The vorticity at which a superconducting disc nucleates in a non-uniform field

The linearized Ginzburg–Landau operator H = (−i∇ − A)² + 4r² acts on the continuum disc r < 1, with ∂ψ/∂r = −½ψ at r = 1. The field is B = 2 − 4r², so A_φ = r − r³. Which angular factor e^(imφ) has the lowest level E, and what is E?

Bounds are rounded outwards (lower ones down, upper ones up). Gaps come from the printed numbers.

The enclosed flux is Φ = r² − r⁴ quanta, and sector m has the potential (m − Φ)²/r² + 4r². Since 0 ≤ Φ ≤ 0.25, any m < 0 or m > 1 has a higher potential everywhere than the nearer of those two, and can't be lowest. Put x = r² and write the radial function as r^|m| f(x). For f > 0 obeying the boundary conditions, a sector's lowest level lies within the range of Hf/f (Barta). When its numerator and denominator are expanded in x^j(1 − x)^(n − j), with n the larger degree, Hf/f is a weighted mean of the ratios of their coefficients. Numerical solutions suggest separating the sectors at 5.

m = 0: Hf = −4x f″ − 4f′ + (5x − 2x² + x³)f, with f′(1) = −(1/4)f(1).
  f = 7 − 5x + 2x², f′ = −5 + 4x,
  Hf/f = (20 + 3x − 39x² + 27x³ − 9x⁴ + 2x⁵)/(7 − 5x + 2x²).
The ratios are 20/7 ≈ 2.86, 103/30 ≈ 3.43, 173/52 ≈ 3.33, 128/46 ≈ 2.78, 40/21 ≈ 1.90, 4/4 ≈ 1.00, all below 5.

m = 1: Hf = −4x f″ − 8f′ − (2 − 7x + 2x² − x³)f, with f′(1) = −(3/4)f(1).
  f = 9 − 8x + 4x² − x³, f′ = −8 + 8x − 3x²,
  Hf/f = (46 − 17x − 34x² + 55x³ − 23x⁴ + 6x⁵ − x⁶)/(9 − 8x + 4x² − x³).
The ratios are 46/9 ≈ 5.11, 259/46 ≈ 5.63, 571/99 ≈ 5.77, 669/115 ≈ 5.82, 458/76 ≈ 6.03, 180/27 ≈ 6.67, 32/4 ≈ 8.00, all above 5.

So the ground state has m = 0. Polynomials fitted to flatten Hf/f about the numerical energies, checked exactly, for it and for m = 1, which lies about 3.48 higher:
degree | E ≥ | E ≤ | m = 1 level ≥ | ≤ | E's gap/splitting | seconds
3 | 2.63 | 2.81 | 6.00 | 6.38 | 0.052 | 0.01
4 | 2.724 | 2.743 | 6.187 | 6.236 | 0.0055 | 0.02
6 | 2.73416 | 2.73436 | 6.21244 | 6.21294 | 5.7e-5 | 0.02
8 | 2.7342583 | 2.7342597 | 6.2126896 | 6.2126929 | 4.0e-7 | 0.03

The candidate sectors' lowest levels are about 2.734 (m = 0) and 6.213 (m = 1).

The lowest sector as B is scaled:
factor | m | lower | upper
0.3 | 0 | 2.6534 | 2.6535
0.55 | 0 | 2.6723 | 2.6724
0.85 | 0 | 2.7096 | 2.7097
1 | 0 | 2.7342 | 2.7343
1.1 | 0 | 2.7528 | 2.7529